Bounds on the lowest ²A₁ and ⁴B₂ levels of LiH₃³⁺ (60° rhombus, R = 1.5 bohr)

Three electrons move in the continuum around fixed nuclei: Li, H(1), H(2) and H(3) go round a rhombus of side R, whose angle at Li is 60°, where R = 1.5. In atomic units Ĥ = h₁ + h₂ + h₃ + 1/r₁₂ + 1/r₁₃ + 1/r₂₃, with h = −∇²/2 − 3/r_Li − 1/r_H(1) − 1/r_H(2) − 1/r_H(3). Energies omit the nuclear repulsion, 3·1/1.5 + 2·3/1.5 + 3/2.598 ≈ 7.155. The point group is C2v, with Li at (0, 0, 0.87), H(1) at (0, 0.75, −0.43), H(2) at (0, 0, −1.73) and H(3) at (0, −0.75, −0.43). In each of the sectors ²A₁ (totally symmetric) and ⁴B₂ (transforming like y), the levels are E₀ ≤ E₁ ≤ …, with each multiplet counted once. Enclose E₀.

Bounds are rounded outwards (lower ones and ρ down, upper ones up). Percentage gaps come from the printed numbers.

The simplest bound unites the centres. With the hydrogen-like g_A = −∇²/2 − 6/r_A, h = (1/2)g_Li + (1/6)g_H(1) + (1/6)g_H(2) + (1/6)g_H(3), so dropping the repulsion and filling each g's shells gives at least −40.5 for doublets (1s² 2s) and −27 for quartets (1s 2s 2p). The states of h below −0.95 are counted by the eigenvalues above 1 of its Birman–Schwinger kernel. Expanding that in 2024 Sturmians, with a bound on the rest, shows that eigenvalue number 28 is at most 0.977, so there are only 27: 12×a₁ + 6×b₂ + 6×b₁ + 3×a₂. Gaussian orbitals |i⟩ approximate those, and 2×b₂ + 2×b₁ + 3×a₁ more allow for correlation. Bounds on their residuals prove h ≥ Σ eᵢ|i⟩⟨i| − 0.95(1 − P), where P projects on all 34. These are the main ones used below, with their radius about the centre of charge, their mean inverse distance from each kind of centre (which shows where they sit) and their e:

orbital | √⟨r²⟩ | ⟨1/r_Li⟩ | ⟨1/r_H(1)⟩ | ⟨1/r_H(2)⟩ | e
1a₁ | 0.998 | 2.96 | 0.69 | 0.40 | −6.249
2a₁ | 1.20 | 0.83 | 1.10 | 0.78 | −3.728
1b₂ | 1.42 | 0.77 | 0.95 | 0.50 | −2.985
1b₁ | 1.55 | 0.82 | 0.64 | 0.44 | −2.662
3a₁ | 1.9 | 0.62 | 0.68 | 1.17 | −2.445
4a₁ | 2.1 | 0.84 | 0.47 | 0.34 | −2.266
2b₂ | 1.9 | 0.68 | 0.67 | 0.50 | −2.019
5a₁ | 2.6 | 0.50 | 0.51 | 0.43 | −1.710
1a₂ | 2.3 | 0.49 | 0.50 | 0.38 | −1.638

Without repulsion a configuration has its bare energy, the sum of its e. Bazley's projection restores part of the repulsion: by Cauchy–Schwarz, 1/r₁₂ is at least the operator that is (Q r₁₂ Q)⁻¹ on a set Q of orbital pairs and 0 elsewhere. One use of it is to split Ĥ into pairs, as half the sum of hᵢ + hⱼ + 2/rᵢⱼ. Each term is then above −8.760 (³A₁) as a triplet and −9.617 (¹A₁) as a singlet. That gives (3/4)(−8.760 − 9.617) ≥ −13.783 for doublets, which have on average 3/2 pairs of each kind, and (3/2)(−8.760) ≥ −13.140 for quartets, whose three pairs are all triplets. With the three projected repulsions kept together, a state with an electron outside P is only known to lie above the other two electrons' bound plus that electron's −0.95. That is a ceiling on the bounds, at −10.953 − 0.95 = −11.903 for doublets and −9.344 − 0.95 = −10.294 for quartets. With all pairs in Q, the sectors with the lowest bounds are:

sector | lowest configuration | bare | configurations | E₀ ≥
²A₁ | (1a₁)² 2a₁ | −6.249 − 6.249 − 3.728 = −16.226 | 3559 | −13.415
²B₂ | (1a₁)² 1b₂ | −6.249 − 6.249 − 2.985 = −15.483 | 3272 | −12.669
²B₁ | (1a₁)² 1b₁ | −6.249 − 6.249 − 2.662 = −15.160 | 3272 | −12.350
²A₂ | (1a₁)² 1a₂ | −6.249 − 6.249 − 1.638 = −14.136 | 2987 | ceiling
⁴B₂ | 1a₁ 2a₁ 1b₂ | −6.249 − 3.728 − 2.985 = −12.962 | 1504 | −11.138
⁴B₁ | 1a₁ 2a₁ 1b₁ | −6.249 − 3.728 − 2.662 = −12.639 | 1504 | −10.826
⁴A₁ | 1a₁ 2a₁ 3a₁ | −6.249 − 3.728 − 2.445 = −12.422 | 1532 | −10.768
⁴A₂ | 1a₁ 1b₂ 1b₁ | −6.249 − 2.985 − 2.662 = −11.896 | 1444 | ceiling

The next bare energies in ²A₁ are (1a₁)² 3a₁ at −14.943, (1a₁)² 4a₁ at −14.764 and (1a₁)² 5a₁ at −14.208. The next bare energies in ⁴B₂ are 1a₁ 2a₁ 2b₂ at −11.996, 1a₁ 1b₂ 3a₁ at −11.679 and 1a₁ 1b₂ 4a₁ at −11.500. With Q limited to pairs of the lowest orbitals (58 s in all), the ceiling and the first two levels' bounds are:

orbitals | ²A₁ ceiling | E₀ ≥ | E₁ ≥ | ⁴B₂ ceiling | E₀ ≥ | E₁ ≥
2 | −12.077 | −13.644 | −13.573 | −10.342 | −12.378 | −11.681
3 | −12.076 | −13.641 | −13.572 | −10.342 | −11.412 | −11.244
4 | −12.073 | −13.639 | −13.569 | −10.342 | −11.412 | −11.244
6 | −12.040 | −13.590 | −12.801 | −10.319 | −11.389 | −11.223
9 | −12.034 | −13.577 | −12.748 | −10.315 | −11.195 | −10.878
13 | −12.032 | −13.574 | −12.555 | −10.314 | −11.184 | −10.573
27 | −12.018 | −13.552 | −12.525 | −10.308 | −11.171 | −10.384
30 | −11.998 | −13.518 | −12.488 | −10.301 | −11.155 | −10.376
34 | −11.903 | −13.415 | −12.382 | −10.294 | −11.138 | −10.358

For a normalized ψ of K symmetrized correlated Gaussians, λ = ⟨Ĥ⟩ is an upper bound and r = (Ĥ − λ)ψ is the residual. If λ < ρ ≤ E₁, then (Ĥ − E₀)(Ĥ − ρ) ≥ 0, which gives Temple's E₀ ≥ λ − ‖r‖²/(ρ − λ). Even with half its kinetic energy, h is certified to stay above −11.9. So with T the electrons' kinetic energy and any s > 0, Ĥ + c ≥ (T + s)/2 for c = 35.7 + s/2. Dividing the product by Ĥ + c discounts the residual's short wavelengths, and gives the weighted bound E₀ ≥ λ − μ(ρ + c)/(ρ − λ) for a certified μ ≥ 2⟨r|(T + s)⁻¹|r⟩. Both norms are rounded up far enough to cover the rounding of λ.

²A₁ has ρ = −12.382, s = 10 and c = 40.7:

K | λ | ‖r‖² | μ | Temple's bound | weighted bound | seconds
2 | −12.947 | 37.2 | 0.422 | −78.8 | −34.098 | 0.2
4 | −13.097 | 26.3 | 0.188 | −49.9 | −20.543 | 0.5
8 | −13.179 | 14.6 | 0.0839 | −31.5 | −16.161 | 1.1
16 | −13.219 | 12.5 | 0.0366 | −28.2 | −14.458 | 2.8
32 | −13.236 | 6.70 | 0.0136 | −21.09 | −13.687 | 8.4
64 | −13.242 | 4.42 | 0.00432 | −18.39 | −13.385 | 31
128 | −13.2437 | 2.17 | 0.000949 | −15.77 | −13.2749 | 110

In the last row ρ − λ = 0.8617, so the weighted bound subtracts 0.000949·28.318/0.8617 ≤ 0.0312.

⁴B₂ has ρ = −10.358, s = 10 and c = 40.7:

K | λ | ‖r‖² | μ | Temple's bound | weighted bound | seconds
2 | −10.766 | 25.2 | 0.376 | −72.6 | −38.729 | 0.2
4 | −10.947 | 17.8 | 0.145 | −41.2 | −18.417 | 0.6
8 | −11.019 | 14.1 | 0.0869 | −32.4 | −15.008 | 1.2
16 | −11.069 | 8.86 | 0.0413 | −23.6 | −12.832 | 3.1
32 | −11.088 | 5.21 | 0.0155 | −18.23 | −11.733 | 9.2
64 | −11.096 | 3.17 | 0.00475 | −15.40 | −11.292 | 29
128 | −11.0985 | 2.14 | 0.00150 | −13.99 | −11.1600 | 100

In the last row ρ − λ = 0.7405, so the weighted bound subtracts 0.00150·30.342/0.7405 ≤ 0.0615.

Here are the lower bounds together. In brackets is each one's gap to the best upper bound, relative to the ionization energy (the ion's ground energy, from a separate trial function, less this level's upper bound: −10.814 + 13.243 = 2.429 for ²A₁) and the mean electron repulsion (1.735 for ⁴B₂).

method | ²A₁ | ⁴B₂
united centres | −40.5 (1122%) | −27 (917%)
bare | −16.226 (123%) | −12.962 (107%)
pairs | −13.783 (22%) | −13.140 (118%)
Bazley, 34 orbitals | −13.415 (7.1%) | −11.138 (2.3%)
Temple | −15.77 (104%) | −13.99 (167%)
weighted | −13.2749 (1.3%) | −11.1600 (3.5%)
E₀ ∈ | [−13.2749, −13.2437] | [−11.138, −11.0985]

⁴B₂ − ²A₁ is in [2.1057, 2.1764], and the first row whose bound on ⁴B₂ proves that order is "bare". Adding at least 7.154 for the centres puts ²A₁ above −6.121, at least 1.601 above separated ground-state Li⁺ + H + H⁺ + H⁺ (at most −(3 − 5/16)² − 1/2 ≤ −7.722, by a screened 1s² trial function). Adding at least 7.154 for the centres puts ⁴B₂ above −3.984, at least 1.516 above separated ground-state Li²⁺ + H + H + H⁺ (−9/2 − 1/2 − 1/2 = −5.5). The lowest doublet is ²A₁, as the same methods give ²B₂ ≥ −12.669, ²B₁ ≥ −12.350 and at least −11.903 in every other sector. The lowest quartet is ⁴B₂, as the same methods give ⁴B₁ ≥ −10.826, ⁴A₁ ≥ −10.768 and at least −10.294 in every other sector. The last trial functions have these means, which are not bounds (Σ runs over the electrons or their pairs, and equivalent centres are averaged):

state | kinetic energy | r₁₂ | Σ1/rᵢⱼ | Σ1/r_Li | Σ1/r_H(1) | Σ1/r_H(2)
²A₁ | 8.422 | 1.65 | 2.690 | 5.943 | 2.380 | 1.768
⁴B₂ | 7.067 | 1.99 | 1.735 | 4.305 | 2.610 | 1.764